Bose–Bose mixture on the stacked honeycomb lattice at filling 3/4 + 1/4

Each site of the infinite stacked honeycomb lattice (honeycomb layers directly above one another) holds any number of bosons a and b, with n = n_a + n_b. A site has 3 in-plane bonds and 2 interlayer bonds.
H = −Σ_in-plane K_ij − ½ Σ_interlayer K_ij + Σ u_i, with K_ij = a_i†a_j + ½b_i†b_j + h.c. and u = 20n_a(n_a − 1) + 20n_b(n_b − 1) + 20n_a n_b.
Bound e, the lowest energy per site at mean density ⟨n_a⟩ = 3/4 and ⟨n_b⟩ = 1/4.

Bounds and percentage ranges are rounded outwards (lower ends down, upper ends up). Gaps and other percentages come from the printed numbers.

Anderson's bound writes H as a sum of overlapping cluster Hamiltonians h, each at least its lowest level. A chemical potential handles the density: replacing u by v = u − 2.46n_a − 2.34n_b shifts e by −2.43. Each h conserves N = Σ n, so small N can be diagonalized (levels at or near the minimum are rounded down, to certified floors). For the tail of large N, h is bounded by a sum of one-site floors, since K_ij ≤ κ_i + κ_j with κ = n_a + ½n_b, and minimizing over the composition gives u ≥ 15n² − 20n. Of the coefficients of n_a and n_b, the lower is used for n.
An in-plane bond has h = −K₁₂ + ¼(v₁ + v₂). On |a, b⟩, |ab, 0⟩ (symmetrized) it is [−1.2, −3/2; −3/2, 3.8]. For N = 0…2 the lowest levels, with their (N_a, N_b), are 0, −1.6151 (1, 0), −1.6155 (1, 1). For whole n the floor is 3.75n² − 6.615n ≥ 5n − 8.23 on each end, so h ≥ 5N − 16.46, which is at least −1.46 from N = 3 on.
An interlayer bond has 1/2 times the h of an in-plane bond.
So e ≥ 2.43 + 3/2 × (−1.6155) − 0.8078 ≥ −0.802.

Trial states bound e from above. The best Gutzwiller product of one-site states that was found has n = 1. On-site energy 0 and hopping 0 give e ≤ 0.000. Products of clusters of 2 sites, holding 1/3 of the in-plane bonds, give −0.052. Those of 3 sites, holding 4/9 of the in-plane bonds, give −0.070.

In the table, a cluster's bonds first have equal weights within a class, each with its share of its ends. Then each u, n_a, n_b and bond gets its own weight. The chemical potential is optimized for every entry. Sectors up to the listed N are certified one by one, on symmetric states, which hold the lowest level by Perron–Frobenius. A star is all the bonds at one site. An asterisk means that the tail's floor is reached, so a higher N could do better. Gaps from the reweighted bounds to −0.070 are relative to T = 0.141, the size of the hopping energy in the cluster product.
clusters | sites | N ≤ | states in the largest sector | e ≥ (equal) | e ≥ (reweighted) | gap | seconds
bonds | 2, 2 | 18 | 50 | −0.801 | −0.801 | 518% | 1
pairs of adjacent bonds of one class | 3, 3 | 6 | 52 | −0.569 | −0.523 | 321% | 0.4
4-rings | 4 | 8 | 313 | −0.527 | −0.527 | 324% | 0.3
stars | 6 | 13 | 39819 | −0.325 | −0.270* | 142% | 100

For the stars, leaving the weights of n or of u unoptimized gives −0.302 or −0.322. With all weights free, also making equivalent sites agree on every P(n) up to n = 4 gives −0.261. Thus −0.261 ≤ e ≤ −0.070, and the Gutzwiller bound is too high by 49% to 186% of T.

With the hopping scaled by s, using reweighted pairs of adjacent bonds of one class:
s | e ≥ | Gutzwiller e ≤
1/4 | −0.031 | 0.000
1/2 | −0.126 | 0.000
3/4 | −0.289 | 0.000
5/4 | −0.826 | 0.000
3/2 | −1.195 | −0.018
2 | −2.107 | −0.457
As e is concave in s, the true hopping energy at s = 1 is at least (−2.107 + 0.07)/1 = −2.037 and at most (−0.07 + 0.031)/0.75 = −0.052.